Two-electron density-matrix bounds for trans-hex-3-ene-1,5-diyne (C₆H₄) with C2–C3 and C4–C5 at 1.7 Å, (8e, 8o)

The model geometry is planar C2h, with these bond lengths in Å: C1–C2, C5–C6 1.20; C2–C3, C4–C5 1.40; C3–C4 1.34; C1–H1, C6–H4 1.05; C3–H2, C4–H3 1.08. Angles: C2–C1–H1 180°, C1–C2–C3 180°, C4–C5–C6 180°, C5–C6–H4 180°, C2–C3–C4 123°, H2–C3–C4 121°. Dihedral: C2–C3–C4–C5 180°. From there C2–C3 and C4–C5 are set to 1.7 Å, the pieces moving rigidly. H is the Coulomb Hamiltonian of 8 electrons in the 8 natural orbitals of a ¹Ag CASSCF/6-31G solution, with 16 inner orbitals (7 ag, 1 bg, 1 au, 7 bu) kept full. This finite model is defined by its integrals in double precision, and its lower bounds say nothing about the continuum.

Orbitals (C2h labels; main atomic weights):
1 (ag): σ(C3–C4); C3/C4 2p 62%, C3/C4 2s 34%
2 (bu): σ(C2–C3, C4–C5); C3/C4 2p 40%, C2/C5 2p 32%
3 (ag): σ(C2–C3, C4–C5); C2/C5 2p 38%, C3/C4 2p 35%
4 (au): π(C3–C4); C3/C4 2p 98%
5 (bg): π*(C3–C4); C3/C4 2p 98%
6 (bu): σ*(C–C); C3/C4 2s 27%, C2/C5 2s 25%, C2/C5 2p 24%
7 (ag): σ*(C2–C3, C4–C5); C3/C4 2p 44%, C2/C5 2s 21%, C2/C5 2p 17%
8 (bu): σ*(C3–C4); C3/C4 2p 66%, C3/C4 2s 29%

The determinant Φ with occupations |22220000⟩ lies at −229.2314 hartree. E is H's lowest singlet eigenvalue, in millihartree (mEh) from there, and −E will be called the correlation energy. How closely does each positivity condition bound E, and what does it forbid?

Energy bounds are rounded outwards (lower ones down, upper ones up). The gaps and percentages that follow come from the printed numbers, and are rounded down where marked ≥.

⟨H⟩ is linear in the one- and two-electron density matrices (the moments), so its minimum under conditions that every state obeys is a lower bound, here certified in interval arithmetic. The minimizing moments are called the optimum. With annihilators a, occupations n = a†a and their total N, ⟨B†B⟩ ≥ 0 for any linear combination B of monomials aa (D), a†a† (Q) or a†a (G). For aaa (T1) or a†aa (T2), the three-electron terms cancel in ⟨B†B + BB†⟩ ≥ 0. The moments are spin-invariant, and obey the sum rules ⟨X(N − 8)⟩ = ⟨XS_z⟩ = 0 for X = 1 or a†a. So the 8 electrons form 10 singlet and 18 triplet pairs, as do the 8 holes. The 334 distinct moments fill blocks of these sizes.
operators | Ag | Bg | Au | Bu
D, Q, spin 0 | 14 | 6 | 6 | 10
D, Q, spin 1 | 6 | 6 | 6 | 10
G, spin 0 | 20 | 12 | 12 | 20
G, spin 1 | 20 | 12 | 12 | 20
T1, spin 1/2 | 47 | 37 | 37 | 47
T1, spin 3/2 | 13 | 15 | 15 | 13
T2, spin 1/2 | 144 | 112 | 112 | 144
T2, spin 3/2 | 60 | 52 | 52 | 60

H couples Φ by V = 148 mEh to a function with occupations |22202000⟩ that lies Δ = 656 above it, so those two alone reach about Δ/2 − √(V² + Δ²/4) = −32. Full CI (480 ¹Ag functions) gives a state Ψ with the leading weights |22220000⟩ 0.919, |22202000⟩ 0.032, |21120110⟩ 0.012, |12211001⟩ 0.0066, |22020200⟩ 0.0043, |20220200⟩ 0.0036 and occupations 1.981, 1.969, 1.966, 1.916, 0.083, 0.037, 0.029, 0.018. Ψ proves E ≤ −110.290 and is numerically exact, so a lower bound's gap to that is its own slack. Among cheaper upper bounds, CISD (49 functions) gives −103.9, CISDT (153 functions) gives −104.3 and CISDTQ (327 functions) gives −110.157.

In the ladder, Pauli caps each spin orbital at one electron. An eigenvalue is the least value of a condition's mean square over B with coefficients of norm 1, and the last column has those below −10⁻⁵ of the next two conditions, at each optimum.
conditions | E ≥ | gap | gap over −E | seconds | eigenvalues
D | −4108 | 3997.71 | 3625% | 0.1 | Q −2.9, G −12
D+Pauli | −2843 | 2732.71 | 2478% | 0.1 | Q −1.0, G −4.1
DQ | −889 | 778.71 | 706% | 0.2 | G −2.8, T1 −0.49
DG | −126.32 | 16.03 | 15% | 0.3 | Q −0.043, T1 −0.040
DQG | −121.79 | 11.50 | 10% | 0.3 | T1 −0.0077, T2 −0.011
DQG+T1 | −113.44 | 3.15 | 2.9% | 0.7 | T2 −0.0024
DQG+T2 | −110.664 | 0.374 | 0.34% | 2.8 | –
DQG+T1+T2 | −110.664 | 0.374 | 0.34% | 3.1 | –

D alone lets orbital 2 [σ(C2–C3, C4–C5)] hold 3.73 electrons, and Pauli closes 32% of the D gap.

The D+Pauli optimum violates Q, for example on orbital 1 [σ(C3–C4)]. For B = a†₁↑a†₁↓, B†B = (1−n₁↑)(1−n₁↓) = 1 − n₁↑ − n₁↓ + n₁↑n₁↓ has the mean 0.004 in Ψ, but −0.823 in that optimum. In all, Q closes 72% of the D+Pauli gap. Imposing this inequality alone gives E ≥ −2734, or 5.6% of the gain from Q.

The DQ optimum violates G, for example on orbitals 4 [π(C3–C4)] and 5 [π*(C3–C4)]. For B = a†₄↑a₅↑, B†B = (1−n₄↑)n₅↑ = n₅↑ − n₄↑n₅↑ has the mean 0.040 in Ψ, but −0.283 in that optimum. In all, G closes 99% of the DQ gap. Imposing this inequality alone gains next to nothing. All of G on these 2 orbitals gives E ≥ −884, or 0.7% of the gain from G.

The DG optimum violates Q, for example on orbitals 2 [σ(C2–C3, C4–C5)], 4 [π(C3–C4)] and 5 [π*(C3–C4)]. Take B₁ = a†₅↑a†₅↓, B₂ = a†₄↑a†₄↓ and B₃ = a†₂↑a†₂↓.
rounded mean of | Ψ | DG
B₁†B₁ = (1−n₅↑)(1−n₅↓) = 1 − n₅↑ − n₅↓ + n₅↑n₅↓ | 0.951 | 0.948
B₂†B₂ = (1−n₄↑)(1−n₄↓) = 1 − n₄↑ − n₄↓ + n₄↑n₄↓ | 0.034 | 0.037
B₃†B₃ = (1−n₂↑)(1−n₂↓) = 1 − n₂↑ − n₂↓ + n₂↑n₂↓ | 0.007 | 0.007
B₁†B₂ = a₅↓a₅↑a†₄↑a†₄↓ = a†₄↑a†₄↓a₅↓a₅↑ | −0.179 | −0.186
B₁†B₃ = a₅↓a₅↑a†₂↑a†₂↓ = a†₂↑a†₂↓a₅↓a₅↑ | −0.011 | −0.058
B₂†B₃ = a₄↓a₄↑a†₂↑a†₂↓ = a†₂↑a†₂↓a₄↓a₄↑ | 0.003 | −0.008
For B = B₁ + 3B₂ + 3B₃, the last column gives ⟨B†B⟩ = 0.948 + 9×0.037 + 9×0.007 − 6×0.186 − 6×0.058 − 18×0.008 = −0.264, against 0.234 in Ψ. In all, Q closes 28% of the DG gap. Imposing this 3×3 block alone gives E ≥ −126.00, or 7.1% of the gain from Q. All of Q on these 3 orbitals gives E ≥ −126.00, or 7.1% of that gain.

The DQG optimum violates T1, for example on orbitals 2, 3 [σ(C2–C3, C4–C5)], 4 [π(C3–C4)], 5 [π*(C3–C4)] and 7 [σ*(C2–C3, C4–C5)]. Take B₁ = a₅↑a₃↑a₂↓ and B₂ = a₇↑a₄↓a₃↑ (braces are anticommutators).
rounded mean of | Ψ | DQG
{B₁†, B₁} = n₂↓n₃↑n₅↑ + (1−n₂↓)(1−n₃↑)(1−n₅↑) = 1 − n₂↓ − n₃↑ − n₅↑ + n₂↓n₃↑ + n₂↓n₅↑ + n₃↑n₅↑ | 0.0452 | 0.0444
{B₂†, B₂} = n₃↑n₄↓n₇↑ + (1−n₃↑)(1−n₄↓)(1−n₇↑) | 0.0075 | 0.0009
{B₁†, B₂} = −[n₃↑ + (1−n₃↑)]a†₂↓a†₅↑a₇↑a₄↓ = −a†₂↓a†₅↑a₇↑a₄↓ | −0.0069 | −0.0114
In the last column the cross term's size exceeds the Cauchy–Schwarz limit √(0.0444×0.0009) = 0.0063. For B = B₁ + 3B₂, ⟨B†B + BB†⟩ = 0.0444 + 9×0.0009 − 6×0.0114 = −0.0159, against 0.0713 in Ψ. In all, T1 closes 73% of the DQG gap. Imposing this 2×2 block alone gives E ≥ −121.76, or 0.4% of the gain from T1. All of T1 on these 5 orbitals gives E ≥ −121.61, or 2.2% of that gain.

The DQG optimum violates T2, for example on orbitals 2, 3 [σ(C2–C3, C4–C5)], 5 [π*(C3–C4)], 6 [σ*(C–C)] and 7 [σ*(C2–C3, C4–C5)]. Take B₁ = a†₅↓a₆↑a₂↑ and B₂ = a†₅↓a₇↑a₃↑.
rounded mean of | Ψ | DQG
{B₁†, B₁} = n₂↑(1−n₅↓)n₆↑ + (1−n₂↑)n₅↓(1−n₆↑) = n₅↓ − n₂↑n₅↓ + n₂↑n₆↑ − n₅↓n₆↑ | 0.0098 | 0.0122
{B₂†, B₂} = n₃↑(1−n₅↓)n₇↑ + (1−n₃↑)n₅↓(1−n₇↑) | 0.0065 | 0.0001
{B₁†, B₂} = [(1−n₅↓) + n₅↓]a†₂↑a†₆↑a₇↑a₃↑ = a†₂↑a†₆↑a₇↑a₃↑ | 0.0066 | 0.0058
In the last column the cross term's size exceeds the Cauchy–Schwarz limit √(0.0122×0.0001) = 0.0011. For B = B₁ − 2B₂, ⟨B†B + BB†⟩ = 0.0122 + 4×0.0001 − 4×0.0058 = −0.0106, against 0.0094 in Ψ. In all, T2 closes 97% of the DQG gap. Imposing this 2×2 block alone gives E ≥ −121.73, or 0.5% of the gain from T2. All of T2 on these 5 orbitals gives E ≥ −121.16, or 5.7% of that gain.

T2 closes 88% of the DQG+T1 gap. Its eigenvalue −0.0024 at that optimum belongs to B = 0.34 a†₇↓a₆↓a₆↑ − 0.27 a†₃↓a₆↑a₂↓ − 0.26 a†₃↑a₆↑a₂↑ + 0.22 a†₆↓a₇↓a₆↑ − 0.22 a†₂↑a₆↑a₃↑ + …

The optima's moments, here and above, are uncertified. In this selection, n with no arrow counts both spins, and S is an orbital's spin.
rounded mean of | Ψ | DQG+T1+T2 | DQG+T1 | DQG | DQ
n₁ | 1.981 | 1.981 | 1.980 | 1.978 | 1.254
n₂ | 1.969 | 1.969 | 1.968 | 1.964 | 1.080
n₃ | 1.966 | 1.966 | 1.964 | 1.962 | 1.017
n₄ | 1.916 | 1.916 | 1.912 | 1.905 | 1.259
n₅ | 0.083 | 0.084 | 0.087 | 0.094 | 0.742
n₆ | 0.037 | 0.037 | 0.041 | 0.042 | 0.975
n₇ | 0.029 | 0.030 | 0.030 | 0.034 | 0.910
n₈ | 0.018 | 0.018 | 0.018 | 0.020 | 0.764
a†₅↑a†₅↓a₄↓a₄↑ | −0.179 | −0.179 | −0.181 | −0.184 | −0.423
a†₆↑a†₆↓a₃↓a₃↑ | −0.067 | −0.067 | −0.067 | −0.082 | −0.027
a†₆↑a†₆↓a₂↓a₂↑ | −0.061 | −0.061 | −0.066 | −0.069 | −0.034
S₂·S₃ | −0.010 | −0.010 | −0.008 | −0.008 | 0.047
S₆·S₇ | −0.009 | −0.009 | −0.008 | −0.009 | 0.134

So −110.664 ≤ E ≤ −110.290. CISD provably holds at least 103.9/121.79 ≥ 85.3% of the correlation energy by DQG, and 103.9/110.664 ≥ 93.8% by DQG+T1+T2.